Raising a lower bound with cutting planes, one fixed square at a time: one N–Cl σ bond of nitryl chloride with the three bonds at N in one plane

Nitryl chloride (ClNO₂, SMILES Cl[N+](=O)[O-], with its heavy atoms numbered from the left), with the three bonds at N in one plane. Bond lengths in Å: Cl–N 1.89. We keep 2 electrons in 2 localized RHF/6-31G orbitals, and freeze the other 38. Filled in the mean field: 1 = σ(Cl–N). Empty: 2 = σ*(Cl–N).

Let a_p and b_p remove an up and a down electron from orbital p, and E_pq = a_p†a_q + b_p†b_q. Then H = Σ h_pq E_pq + ½ Σ (pq|rs) (E_pq E_rs − δ_qr E_ps) is defined by these rounded integrals, with h_pq = h_qp and (pq|rs) = (qp|rs) = (rs|pq). Any others are set to zero. That can drop small repulsion integrals, apart from their mean field, which we add to h. With that and the rounding, this H is only a model of the active space. Energies are in millihartree.
h11 = −1481, h22 = −831, h12 = 91
(11|11) = 609, (11|22) = 518, (22|22) = 482
(12|12) = 153
(11|12) = −91, (22|12) = −68

E₀ is the lowest energy of this finite-basis H for 2 electrons with total spin 0. ⟨H⟩ is linear in the moments γ_pq = ⟨E_pq⟩ and Γ(pq|rs) = ⟨E_pq E_rs⟩ − δ_qr γ_ps, the spin-free one- and two-electron reduced density matrices (RDMs). As H is real, we can take the state to be real, with γ_pq = γ_qp and Γ(pq|rs) = Γ(rs|pq) = Γ(qp|sr). Minimizing ⟨H⟩ over all values of the moments that meet a chosen set of necessary conditions is a semidefinite program, and gives a lower bound (the variational 2-RDM method, or bootstrap).

Our operators are the excitations E_pq, the triplet excitations M_pq = √6 b_p†a_q, the singlet pairs S_pq = b_q a_p + b_p a_q, the triplet pairs T_pq = √6 a_q a_p, the hole pairs S† and T†, and c_p = √2 a_p and c†. The square roots only clear fractions. Averaging a state over all directions of its spin leaves γ and Γ unchanged, so we always do so, for trial states too. Then γ and Γ determine the averages of our operators' products. Normal ordering gives
⟨E_pq†E_rs⟩ = δ_pr γ_qs + Γ(qp|rs)
⟨M_pq†M_rs⟩ = 3δ_pr γ_qs − Γ(qp|rs) − 2Γ(qs|rp)

The N-representability conditions that we impose are:
- Sum rules, two for the number of electrons and one for the total spin: R = Σ γ_pp − 2, R_pq = Σ_r Γ(pq|rr) − γ_pq and V_pq = Σ_r Γ(pr|rq) − γ_pq are zero.
- Box bounds: 0 ≤ γ_pp ≤ 2, 0 ≤ Γ(pp|qq) ≤ 4, and any other γ is within ±1 and Γ within ±2.
- ⟨A†A⟩ ≥ 0 for each single operator A above.
- The square O†O has ⟨O†O⟩ ≥ 0 for every real combination O of the operators in a chosen basis, so that their moment matrix ⟨A†B⟩ is positive semidefinite. It has a block for each type of operator, and the constant 1 counts as type E. Complete blocks give the P (S, T), Q (S†, T†) and G (E, M) conditions. With only two electrons, P alone would already be exact.

This H is small enough to diagonalize, so we do that first. To make a trial state, we take the main kets of the exact lowest state, and optimize and round their amplitudes. This trial state, which we don't normalize, gives an upper bound. In its kets, pq creates the singlet pair a_p†b_q† + a_q†b_p†, and pp creates a_p†b_p†.
ψ = 100|11⟩ − 13|22⟩
Its energy is U ≈ −2372.625, and its correlation energy, counted from its first ket, is 20. The orbitals hold 1.97 and 0.03 electrons. By the gap we mean U minus the lower bound, and by a gain or loss a rise or fall of the lower bound. We also solve with complete blocks beforehand, and use that bound and E₀ to judge our progress and decide when to stop.

We start with an empty basis. The bound is then −2751.

Instead of enlarging the basis, we now add cutting planes: single conditions ⟨O†O⟩ ≥ 0, in which O has up to 5 terms with fixed coefficients. The problem is then a linear program. The most violated cut on a few operators is the lowest eigenvector of their moment matrix at the minimizer. We also try 1 − θ times that matrix plus θ times the trial state's, which favours an O that nearly annihilates ψ. The eigenvectors are scaled and rounded to integers.

If the square averages to −v at the minimizer and to s in ψ, then moving the minimizer a fraction v/(v + s) of the way to ψ satisfies the cut. So its gain has the ceiling gap × v/(v + s). At each step we search all the operators, in the basis or not, for small sets that give a violated cut, and shortlist up to ten by cheap estimates that use ψ. We make their cuts for θ = 0, 0.5, 0.8 and 0.95, and discard any that the minimizer satisfies. We try the rest by solving again, and keep the best. Those that we show or work through are picked afterwards: the winner, and a random sample that favours cuts from the same set. Choices are made before rounding, and ties or very near ties are broken arbitrarily. Gains, losses and computed bounds follow from the rounded gaps, so a very small gain or loss shows as zero. Moments, matrix entries, weights and other diagnostics are each rounded from unrounded values, so they can disagree in the last digits, or show as zero when small. Numbers are computed in floating point unless they are called proved. Proved bounds are rounded outwards, and the windows between them come from the printed numbers, as do percentages. By the minimizer we mean the optimal moments, taken near their analytic centre if they aren't unique.

The dual solution is a certificate: it writes ⟨H⟩ as the bound plus nonnegative terms, such as weighted squares. A term's slack is its value in ψ, so the slacks add up to the gap and show where the bound, or ψ, falls short. In a tight certificate, an operator's square can therefore have a large weight only if the operator nearly annihilates ψ. A certificate's split into squares isn't unique, so squares that we quote in different places can come from different splits.

Step 1. The gap is 378. We try 16 cuts, and show 7.
Terms with most slack, taking at most one from each block: 153(2 + Γ(12|12)) has 267; 46(2 + Γ(12|22)) has 92.
The minimizer has Γ(12|12) = −2 (−0.26 in ψ; coefficient 153 in ⟨H⟩, counting every term with this moment). For A = M12 and B = M21,
⟨A†A⟩ = 3γ22 − 2Γ(11|22) − Γ(12|21) = 0
⟨A†B⟩ = −3Γ(12|12) = 6, ⟨B†B⟩ = 3γ11 − 2Γ(11|22) − Γ(12|21) = 6
In ψ, these entries are 0.10; 0.77, 5.90.
θ | O | ⟨O†O⟩ | in ψ | ceiling | gain
0 | 2A − B | −18 | 3.2 | 321 | 229
0.8 | 3A − B | −30 | 2.2 | 352 | 255
0.95 | 5A − B | −54 | 0.7 | 373 | 275
0 | 2 E12 + E21 | −6.0 | 1.1 | 319 | 229
0.8 | 2 E12 + 2 E22 + E21 | −32 | 1.3 | 363 | 99
0 | M11 + M12 | −12 | 0.1 | 375 | 92
0.8 | 3 S11† + S22† | −20 | 1.5 | 352 | 255
We keep the square of 5 M12 − M21. To see why M12 and M21 go together, note that M12|22⟩ = −M21|11⟩. These kets have amplitudes −13 and 100 in ψ, so they cancel in M12 − 0.13 M21. Its square averages to 0 in ψ, against 0.10 for M12 alone.

Step 2. The gap is 103.0. We try 9 cuts, and show 4.
The minimizer has Γ(12|22) = −2 (0.00 in ψ; coefficient −136 in ⟨H⟩). For A = E12 and B = E22,
⟨A†A⟩ = γ22 + Γ(12|21) = 0
⟨A†B⟩ = Γ(12|22) = −2, ⟨B†B⟩ = γ22 + Γ(22|22) = 0
In ψ, these entries are 0.03; 0, 0.07.
θ | O | ⟨O†O⟩ | in ψ | ceiling | gain
0 | A + B | −4.0 | 0.10 | 100 | 92.0
0.5 | 2 E12 + 2 E22 + E21 | −25 | 1.3 | 98 | 72.1
0.95 | M11 + M12 | −12 | 0.1 | 102 | 92.0
0.95 | S12 + S22 | −8.0 | 0.07 | 102 | 92.0
We keep the square of E12 + E22. Since E12 takes an electron from the nearly empty σ*(Cl–N), it nearly annihilates ψ, and its square averages to only 0.033 there.

Step 3. The gap is 10.98. We try 8 cuts, and show 5.
Terms with most slack: the square of M12 − 0.2 M21 with weight 127 has 3.7; the square of E12 + E22 with weight 23 has 2.3.
The minimizer has γ22 = 0 (0.033 in ψ). For A = M12 and B = M21,
⟨A†A⟩ = 3γ22 − 2Γ(11|22) − Γ(12|21) = 0
⟨A†B⟩ = −3Γ(12|12) = 0.60, ⟨B†B⟩ = 3γ11 − 2Γ(11|22) − Γ(12|21) = 6
In ψ, these entries are 0.0997; 0.767, 5.90.
θ | O | ⟨O†O⟩ | in ψ | ceiling | gain
0 | 9A − B | −4.8 | 0.17 | 10.6 | 6.54
0.5 | 8A − B | −3.6 | 0.01 | 10.9 | 7.34
0.5 | 8 E12 + E21 | −1.2 | <0.01 | 11.0 | 6.17
0.5 | 8 S22 + S11 | −2.4 | 0.01 | 10.9 | 7.34
0 | 9 S11† + S22† | −3.2 | 0.11 | 10.6 | 6.54
We keep the square of 8 M12 − M21. Since M12 takes an electron from the nearly empty σ*(Cl–N), it nearly annihilates ψ, and its square averages to only 0.10 there.

Step 4. The gap is 3.64. We try 19 cuts, and show 5.
Terms with most slack: the square of E12 + E22 with weight 23 has 2.3; the square of M12 − 0.2 M21 with weight 46 has 1.3.
The minimizer has Γ(12|22) = −0.07 (0.00 in ψ; coefficient −136 in ⟨H⟩) and Γ(11|12) = 0.06 (0.00 in ψ; coefficient −182 in ⟨H⟩). For A = M11, B = M12 and C = M22,
⟨A†A⟩ = 3γ11 − 3Γ(11|11) = 0
⟨A†B⟩ = 3γ12 − 3Γ(11|12) = −0.22, ⟨B†B⟩ = 3γ22 − 2Γ(11|22) − Γ(12|21) = 0.15
⟨A†C⟩ = −Γ(11|22) − 2Γ(12|21) = 0, ⟨B†C⟩ = −3Γ(12|22) = 0.22, ⟨C†C⟩ = 3γ22 − 3Γ(22|22) = 0
In ψ, these entries are 0; 0, 0.10; 0, 0, 0.
θ | O | ⟨O†O⟩ | in ψ | ceiling | gain
0 | A + B − C | −0.73 | 0.10 | 3.2 | 2.80
0.8 | 2A − 2C + B | −1.6 | 0.10 | 3.4 | 3.08
0.95 | 4A − 4C + B | −3.4 | 0.10 | 3.5 | 3.22
0.8 | 3 M22 − M12 | −1.2 | 0.10 | 3.4 | 2.99
0.95 | 7 S12† − S11† | −2.0 | 0.07 | 3.5 | 3.20
We keep the square of 4 M11 − 4 M22 + M12.

Step 5. The gap is 0.418. We try 20 cuts, and show 6.
Terms with most slack: the square of M12 − 0.2 M21 with weight 10 has 0.29; the square of M11 − M22 + 0.25 M12 with weight 15 has 0.10.
The minimizer has Γ(12|12) = −0.32 (−0.26 in ψ; coefficient 153 in ⟨H⟩). For A = M12 and B = M21,
⟨A†A⟩ = 3γ22 − 2Γ(11|22) − Γ(12|21) = 0.1463
⟨A†B⟩ = −3Γ(12|12) = 0.951, ⟨B†B⟩ = 3γ11 − 2Γ(11|22) − Γ(12|21) = 5.854
In ψ, these entries are 0.09971; 0.767, 5.90.
θ | O | ⟨O†O⟩ | in ψ | ceiling | gain
0 | 6A − B | −0.29 | 0.29 | 0.209 | 0.150
0.5 | 7A − B | −0.29 | 0.048 | 0.36 | 0.258
0.8 | 15A − 2B | −0.73 | 0.015 | 0.41 | 0.301
0.95 | 23A − 3B | −1.2 | <0.01 | 0.42 | 0.314
0.8 | 15 M12 + 12 M11 − 2 M21 | −3.7 | 0.01 | 0.42 | 0.000
0 | 13 S12 + S22 | −0.061 | 0.066 | 0.201 | 0.054
We keep the square of 23 M12 − 3 M21.

Step 6. The gap is 0.104. We try 12 cuts, and show 5.
Terms with most slack: the square of M11 − M22 + 0.25 M12 with weight 15 has 0.096.
For A = M11 and B = M12,
⟨A†A⟩ = 3γ11 − 3Γ(11|11) = 0
⟨A†B⟩ = 3γ12 − 3Γ(11|12) = −0.0060, ⟨B†B⟩ = 3γ22 − 2Γ(11|22) − Γ(12|21) = 0.096
In ψ, these entries are 0; 0, 0.100.
θ | O | ⟨O†O⟩ | in ψ | ceiling | gain
0 | 13A + B | −0.060 | 0.10 | 0.039 | 0.036
0.5 | 25A + B | −0.20 | 0.10 | 0.069 | 0.063
0.5 | 8 M12 + 6 M11 − 6 M22 − M21 | −1.0 | 0.01 | 0.103 | 0.000
0.5 | 25 S12 + S22 | −0.14 | 0.066 | 0.071 | 0.063
0 | 13 S12† − S11† | −0.040 | 0.066 | 0.039 | 0.036
We keep the square of 25 M11 + M12.

With 6 cuts, the bound is −2372.666 and the gap is 0.041. We stop here, because the gap meets our target of 0.085. We did try 12 more cuts, which would have gained up to 0.007, but we leave them out. These are the cuts' weights in the final certificate, and what each is now worth:
step | gain when added | weight now | loss if removed now
1 | 275 | 0 | 0.000
2 | 92.0 | 0 | 0.000
3 | 7.34 | 1.1 | 0.291
4 | 3.22 | 0 | 0.000
5 | 0.314 | 0.24 | 0.282
6 | 0.063 | 0.31 | 0.063
Putting the cuts' terms into the basis instead (6 more operators), so that the solver can choose the coefficients, leaves a gap of 0.027.

Completing every block, which gives all of P, Q and G, would leave a gap of 0.027. Adding the T1 and T2 conditions as well, ⟨O†O + OO†⟩ ≥ 0 for every cubic O, would leave 0.027.

For a proof in whole numbers, we take the conditions that we chose, and leave out operators or split blocks wherever that loses little. We then search for whole numbers near their sum-of-squares certificate for 4000⟨H⟩, by lattice reduction and simulated annealing, having found nothing good enough for 4⟨H⟩, 10⟨H⟩, 20⟨H⟩, 40⟨H⟩, 100⟨H⟩, 400⟨H⟩ or 1000⟨H⟩.

Single squares, with |O|² = O†O: 4401|8 M12 − M21|² + 968|23 M12 − 3 M21|² + 1227|25 M11 + M12|²
Sum rules: −4745184 R + 2098549 R11 − 543950 R12 + 963856 R22 + 1420076 V11
Subtract the averages of all these from 4000⟨H⟩. For example, these coefficients of 4000⟨H⟩ split as follows:
γ11: −5924000 = 2339964 (single squares) − 8263809 (sum rules) − 155 (remainder)
γ12: 728000 = 184050 (single squares) + 543950 (sum rules)
γ22: −3324000 = 2384889 (single squares) − 5709040 (sum rules) + 151 (remainder)
Γ(11|11): 1218000 = −2300625 (single squares) + 3518625 (sum rules)
Γ(11|12): −728000 = −184050 (single squares) − 543950 (sum rules)
Γ(12|12): 612000 = 612000 (single squares)
Γ(12|21): 612000 = −808076 (single squares) + 1420076 (sum rules)
Γ(12|22): −544000 = −543950 (sum rules) − 50 (remainder)
Γ(22|22): 964000 = 963856 (sum rules) + 144 (remainder)
The remainder is −9490368 − 155γ11 + 151γ22 + 625747Γ(11|22) − 50Γ(12|22) + 144Γ(22|22), which by the box bounds is at least −9490778.
So E₀ ≥ −9490778/4000. The computed bound was −2372.666, so this shorter proof gives up 0.029.

With the trial state, we have proved −2372.695 ≤ E₀ ≤ −2372.624, a window of 0.071, or 0.36% of ψ's correlation energy. Our earlier diagonalization gave E₀ ≈ −2372.652, so the lower bound is off by 0.043 and the upper by 0.028.